A stack of three layers of electrons

Fermions with the Coulomb interaction fill parallel planes, each with density 1/(πr_s²) and a neutralizing background in that plane, with no tunnelling. In Hartree units, we bound the ground-state energy per particle, ε, for d = 15, 50 and 80.

Layer | Height z | Charge | r_s | Flavours | Principal masses
1 | 0 | −1 | 80 | 2 | 5, 20
2 | d | −1 | 40 | 2 | 1, 5
3 | 2d | −1 | 30 | 4 | 2

Bounds on ε are rounded outwards (lower ones down, upper ones up). Gaps and the trial's gain come from the printed numbers.

A layer with ν flavours has kinetic energy at least t = 1/(ν m r_s²), and its Fermi sea has the exchange energy −8/(3π√ν r_s), with m the masses' geometric mean and exchange reduced by the ellipse. From above, each layer is independently a sea, a polarized sea or a crystal (a polarized determinant of Gaussians on a triangular lattice). Let x be its share of the particles.

Layer | Share x | t | Exchange | Best state | Kinetic | Potential
1 | 9/109 | 0.00000781 | −0.00728 | crystal | 0.000236 | −0.01362
2 | 36/109 | 0.000140 | −0.0144 | crystal | 0.00143 | −0.02627
3 | 64/109 | 0.000139 | −0.0141 | crystal | 0.00212 | −0.03502
So Σxt = 0.00013 and ε ≤ −0.0286.

From below (Onsager, Lieb–Narnhofer), smear each charge of layer i, and its background, over a ball of radius Rᵢ, and let zᵢⱼ be the layers' distances. By Newton's theorem that can only lower repulsion. The smeared energy is positive, once the self-energies 3x/(5R) are added. A sheet's potential is −2πn|z|, so unsmearing the backgrounds costs xᵢ⟨|zᵢⱼ + h − h′| − zᵢⱼ⟩/r_s,j² for each ordered pair of layers, h and h′ being heights in their balls. Within a layer that's 18xR/(35r_s²). For hollow shells 3/5 and 18/35 become 1/2 and 2/3.

d = 15 | 1 | 2 | 3
R | 34 | 28 | 27
R/r_s | 0.43 | 0.70 | 0.90
self-energy | 0.00146 | 0.00708 | 0.01305
own background | 0.00023 | 0.00297 | 0.00906
The overlap 2–3 (28 + 27 > 15) costs 0.00279, 1–2 (34 + 28 > 15) costs 0.00053 and 1–3 (34 + 27 > 30) costs 0.00016. So ε ≥ 0.00013 − 0.02159 − 0.01226 − 0.00348, which certifies −0.0372.

d = 50 | 1 | 2 | 3
R | 58 | 40 | 32
R/r_s | 0.73 | 1.0 | 1.1
self-energy | 0.00085 | 0.00495 | 0.01101
own background | 0.00038 | 0.00425 | 0.01074
The overlap 1–2 (58 + 40 > 50) costs 0.00013 and 2–3 (40 + 32 > 50) costs 0.00007. So ε ≥ 0.00013 − 0.01681 − 0.01537 − 0.00020, which certifies −0.0323.

d = 80 | 1 | 2 | 3
R | 75 | 43 | 32
R/r_s | 0.94 | 1.1 | 1.1
self-energy | 0.00066 | 0.00461 | 0.01101
own background | 0.00050 | 0.00456 | 0.01074
The overlap 1–2 (75 + 43 > 80) costs 0.00002. So ε ≥ 0.00013 − 0.01628 − 0.01580 − 0.00002, which certifies −0.0320.

ε ≥ | d = 15 | d = 50 | d = 80
equal shells | −0.0390 (R = 22) | −0.0341 (R = 29) | −0.0340 (R = 29)
unequal shells | −0.0390 | −0.0335 | −0.0333
unequal balls | −0.0372 | −0.0323 | −0.0320
best gap/0.0287, the trial's gain over Σxt | 30% | 13% | 12%